Bounds on the spin states of ions of spin 1/2 and 3/2 joined by a ligand at 95°

The cluster has six orbitals and eight electrons, with model parameters in eV:
- ion A: orbital d₁ at ε = −2; U = 6
- ligand L: orbitals x and y at ε = −8; U = 4, J = 0.8
- ion B: orbitals d₁, d₂ and d₃ at ε = −10; U = 6, J = 1
Each atom has Σ εᵢnᵢ + U Σ nᵢ↑nᵢ↓, plus Kanamori's (U − 5J/2)nᵢnⱼ − 2J Sᵢ·Sⱼ + J(c†ᵢ↑c†ᵢ↓cⱼ↓cⱼ↑ + h.c.) for each pair of its orbitals. The hopping −t Σσ (c†ᵢσ cⱼσ + h.c.) has t = 0.44 for A(d₁)–L(x); t = −0.44 for B(d₁)–L(x); t = 0.41 for A(d₁)–L(y) and B(d₁)–L(y); t = 0.1 for A(d₁)–B(d₁).

E(S) is this finite model's lowest energy with total spin S, measured from −39 eV, the rounded minimum without hopping. Which spin is lowest, and how much of the Hilbert space does a proof need?

Bounds are rounded outwards (lower ones down, upper ones up, after a tiny safety margin that can shift even round values). Unless stated otherwise, differences and percentages come from the printed numbers.

Write n(s) for an atom with n electrons and spin s. The atomic multiplets used below are
- A: 0(0) at 0; 1(1/2) at −2; 2(0) at 2
- L: 2(1) at −14.4; 2(0) at −12.8 and −11.2; 3(1/2) at −16; 4(0) at −16
- B: 2(1) at −17; 3(3/2) at −21; 3(1/2) at −18; 4(1) at −17; 4(0) at −15

Sort the states of spin S into classes by the multiplet on each atom. If a state's parts have lengths xₖ, then ⟨H⟩ ≥ Σ fₖxₖ² − 2Σ τₖₗxₖxₗ, where fₖ is class k's atomic energy and τₖₗ, for l < k, is the norm of the hopping between two classes. So this comparison matrix's lowest eigenvalue bounds E(S) from below. H also conserves the parity of the electron count in each of {A(d₁), L(x), L(y), B(d₁)}, B(d₂) and B(d₃), so each parity sector can have its own matrix, and E(S) is at least the least of their bounds. Numerically a lowest state lies in (even, odd, odd) for S = 1 and 2. There the matrix has 12 classes for S = 1 and four classes for S = 2.

class | A L B | f | τ to earlier rows, S = 1 | τ to earlier rows, S = 2 | x² at the bound, S = 1 | true weight
1 | 1(1/2) 4(0) 3(3/2) | 0 | – | – | 0.946 | 0.958
2 | 1(1/2) 4(0) 3(1/2) | 3 | – | no such state | 0.001 | <10⁻⁵
3 | 1(1/2) 3(1/2) 4(1) | 4 | 0.601 to 1, 0.601 to 2 | 0.601 to 1 | 0.026 | 0.021
4 | 2(0) 3(1/2) 3(3/2) | 4 | 0.601 to 1, 0.100 to 3 | 0.601 to 1, 0.100 to 3 | 0.023 | 0.020
5 | 0(0) 4(0) 4(1) | 6 | 0.115 to 1, 0.0817 to 2, 0.851 to 3 | no such state | 0.002 | 0.0004
6 | 1(1/2) 3(1/2) 4(0) | 6 | 0.601 to 2 | no such state | 0.00001 | <10⁻⁵
7 | 2(0) 3(1/2) 3(1/2) | 7 | 0.601 to 2, 0.100 to 3, 0.100 to 6 | no such state | 0.00009 | <10⁻⁵
8 | 2(0) 4(0) 2(1) | 8 | 0.115 to 1, 0.0817 to 2, 0.694 to 4, 0.491 to 7 | no such state | 0.0008 | 0.0002
9 | 2(0) 2(1) 4(1) | 9.6 | 0.601 to 3, 0.347 to 4, 0.491 to 7 | 0.601 to 3, 0.601 to 4 | 0.0003 | 0.0001
10 | 2(0) 2(0) 4(1) | 11.2 | 0.601 to 3, 0.491 to 4, 0.347 to 7 | no such state | 0.0002 | 0.0002
11 | 2(0) 2(1) 4(0) | 11.6 | 0.601 to 6, 0.601 to 7 | no such state | <10⁻⁵ | <10⁻⁵
12 | 2(0) 2(0) 4(1) | 12.8 | 0.601 to 3, 0.491 to 4, 0.347 to 7 | no such state | 0.0002 | <10⁻⁵

With their entries unrounded, the matrices' lowest eigenvalues are at least −0.2029 and −0.1806. Next, keep all states below a cut in f. Alone they give an upper bound. Keeping their coupling to the rest, whose own block is replaced by floors from its comparison matrix, gives a lower bound. For S = 1 the cuts keep 1, 23, 60 and 96 of 105 states. The last row is a verified diagonalization, and the others took 0.3 s in all.

method | E(1) | E(2)
classes by charge alone | ≥ −0.2990 | ≥ −0.1812
classes by multiplet | ≥ −0.2071 | ≥ −0.1812
classes by multiplet and parity | ≥ −0.2029 | ≥ −0.1806
cut at 1 eV | [−0.203, 0.001] | [−0.181, 0.001]
cut at 6 eV | [−0.1836, −0.1734] | [−0.1762, −0.1731]
cut at 10 eV | [−0.1806, −0.1788] | [−0.1762, −0.1761]
cut at 16 eV | [−0.1806, −0.1805] | [−0.1762, −0.1761]
all states | [−0.18060, −0.18059] | [−0.17615, −0.17614]

For S = 1 the multiplet bound in the sector shown misses the last row's upper end by 0.02231 eV, or 12% of |E(1)|, which measures the gain from hopping. Making the true state's couplings between classes all negative accounts for <0.1% of the unrounded slack; that part is interference around loops of classes. The ground state is a triplet, as the same diagonalization puts the spins not shown at or above 2.634 eV, and the quintet is 4.44 to 4.46 meV higher. Given its upper bound, the rows down to the cut at 6 eV already exclude the other spin shown.

With every hopping scaled, the bound by multiplet and parity and a numerical eigenvector give these brackets.

factor | E(1) | E(2) | width/|E(1)|
0.25 | [−0.01177, −0.01153] | [−0.01136, −0.01127] | 2.1%
0.5 | [−0.0481, −0.0459] | [−0.04548, −0.04488] | 4.8%
1.5 | [−0.486, −0.395] | [−0.399, −0.385] | 23%
2 | [−0.916, −0.678] | [−0.688, −0.660] | 35%